The one-dimensional soft-Coulomb model of He–H–H

Four electrons on a continuous line repel by w(r) = 1/√(r² + 1), in atomic units. Fixed nuclei of charges 2, 1 and 1 at x = −2, −0.5 and 2 attract each with v(x) = −2/√((x + 2)² + 1) − 1/√((x + 0.5)² + 1) − 1/√((x − 2)² + 1). E is the lowest singlet, and E′ the lowest triplet. Nuclear repulsion is not included.

Bounds, including those on v, orbital energies and Onsager's cost, are rounded outwards (lower ones down, upper ones up). Gaps and the percentage recovered come from the printed numbers.

Cutting the line at ±18 with Neumann conditions can only lower E, and v ≥ −0.232 outside. With one, two, three or four electrons out there, their repulsion dropped and the rest bounded as below, the energy is at least −5.066 − 0.232 = −5.298, −4.110 − 2 × 0.232 = −4.574, −2.407 − 3 × 0.232 = −3.103 or −4 × 0.232 = −0.928. So a lower bound for |x| < 18 holds on the whole line, up to −5.298.

At the nuclei, v(−2) = −2 − 1/√3.25 − 1/√17 = −2.797, v(−0.5) = −2/√3.25 − 1 − 1/√7.25 = −2.481 and v(2) = −2/√17 − 1/√7.25 − 1 = −1.856. Inside the cuts, orbitals 1 to 5 have energies of at least −2.407, −1.801, −1.420, −1.034, −0.758. Dropping w gives E ≥ −2 × 2.407 − 2 × 1.801 = −8.416.

Onsager: w is positive definite, so the four electrons with countercharges 1.4, 0.9 and 0.9 at −2, −0.5 and 2 have energy ≥ 0, self-terms included. In place of their repulsion, v becomes −0.6/√((x + 2)² + 1) − 0.1/√((x + 0.5)² + 1) − 0.1/√((x − 2)² + 1), at a cost of ½(4 + 1.4² + 0.9² + 0.9²)w(0) + 1.26w(1.5) + 0.81w(2.5) + 1.26w(4) ≤ 5.096. The new levels inside the cuts give E ≥ −2 × 0.455 − 2 × 0.206 − 5.096 = −6.418, recovering 68% of w's effect (about 2.92).

A preliminary trial state gives E ≤ −5.48. Bazley's inequality w ≥ P[P(w + c)⁻¹P]⁻¹P − c holds for any projection P and shift c > 0. If P keeps the orbital products with energy under the cutoff −5.48 + 6c, all others stay at or above −5.48, and a finite matrix gives the bound. Projected singly, the pairs in the orbitals (1,1,2,2), even or odd under exchange, would trade means for harmonic means:
pair | number | ⟨w⟩ | 1/⟨1/(w + 0.02)⟩ − 0.02
(1,1) even | 1 | 0.741 | 0.671
(1,2) odd | 3 | 0.542 − 0.096 ≈ 0.446 | 0.394
(1,2) even | 1 | 0.542 + 0.096 ≈ 0.638 | 0.530
(2,2) even | 1 | 0.563 | 0.433
First order is about −8.416 + 0.741 + 3 × 0.446 + 0.638 + 0.563 ≈ −5.136. The cutoff −5.36 keeps 179 singlets and gives −5.511. The best trial state's main configurations in the first eight orbitals have these uncertified weights.
orbitals | energy | in that matrix's lowest state | in the best trial state
(1,1,2,2) | −2 × 2.407 − 2 × 1.801 = −8.416 | 0.5400 | 0.5346
(1,1,2,3) | −2 × 2.407 − 1.801 − 1.420 = −8.035 | 0.1949 | 0.1948
(1,1,2,4) | −2 × 2.407 − 1.801 − 1.034 = −7.649 | 0.1671 | 0.1684
(1,2,2,3) | −2.407 − 2 × 1.801 − 1.420 = −7.429 | 0.0439 | 0.0440
(1,1,3,4) | −2 × 2.407 − 1.420 − 1.034 = −7.268 | 0.0078 | 0.0081
(1,2,3,3) | −2.407 − 1.801 − 2 × 1.420 = −7.048 | 0.0074 | 0.0081
(1,1,2,5) | −2 × 2.407 − 1.801 − 0.758 = −7.373 | 0.0074 | 0.0070
all others | – | 0.0315 | 0.0350

Rayleigh–Ritz with walls at ±18 gives upper bounds, and gaps are relative to w's effect, 2.92.
c | cutoff | Neumann states | lower | upper | gap | time
0.02 | −5.36 | 179 | −5.511 | −5.492 | 0.65% | 0.15 s
0.15 | −4.58 | 513 | −5.5015 | −5.4937 | 0.27% | 0.34 s
0.3 | −3.68 | 1397 | −5.4979 | −5.4943 | 0.12% | 1.9 s
At the fixed cutoff −4.58, c = 0.0075 gives −5.5042, c = 0.075 gives −5.5027, c = 0.15 gives −5.5015 and c = 0.165 gives only the omitted states' −4.58 − 6 × 0.165 = −5.57. Altogether −5.4979 ≤ E ≤ −5.4943.

The same method encloses the other state.
state | bound without w (inside the cuts) | main orbitals and weight | lower | upper | minus E
lowest triplet | −8.035 | (1,1,2,3), 66% | −5.3582 | −5.3517 | [0.1361, 0.1462]

Moving the three nuclei gives:
spacings | nuclear repulsion | that plus E | E′ − E
0.5, 1.5 | 2w(0.5) + w(1.5) + 2w(2) = 3.2380 | [−3.0208, −3.0128] | [0.1658, 0.1998]
1, 2 | 2w(1) + w(2) + 2w(3) = 2.4939 | [−3.3750, −3.3681] | [0.1707, 0.1872]
1.5, 2.5 | 2w(1.5) + w(2.5) + 2w(4) = 1.96586 | [−3.5321, −3.5284] | [0.1361, 0.1462]
2, 3 | 2w(2) + w(3) + 2w(5) = 1.6029 | [−3.5805, −3.5734] | [0.0853, 0.1044]
3, 4 | 2w(3) + w(4) + 2w(7) = 1.1578 | [−3.5788, −3.5690] | [0.0168, 0.0377]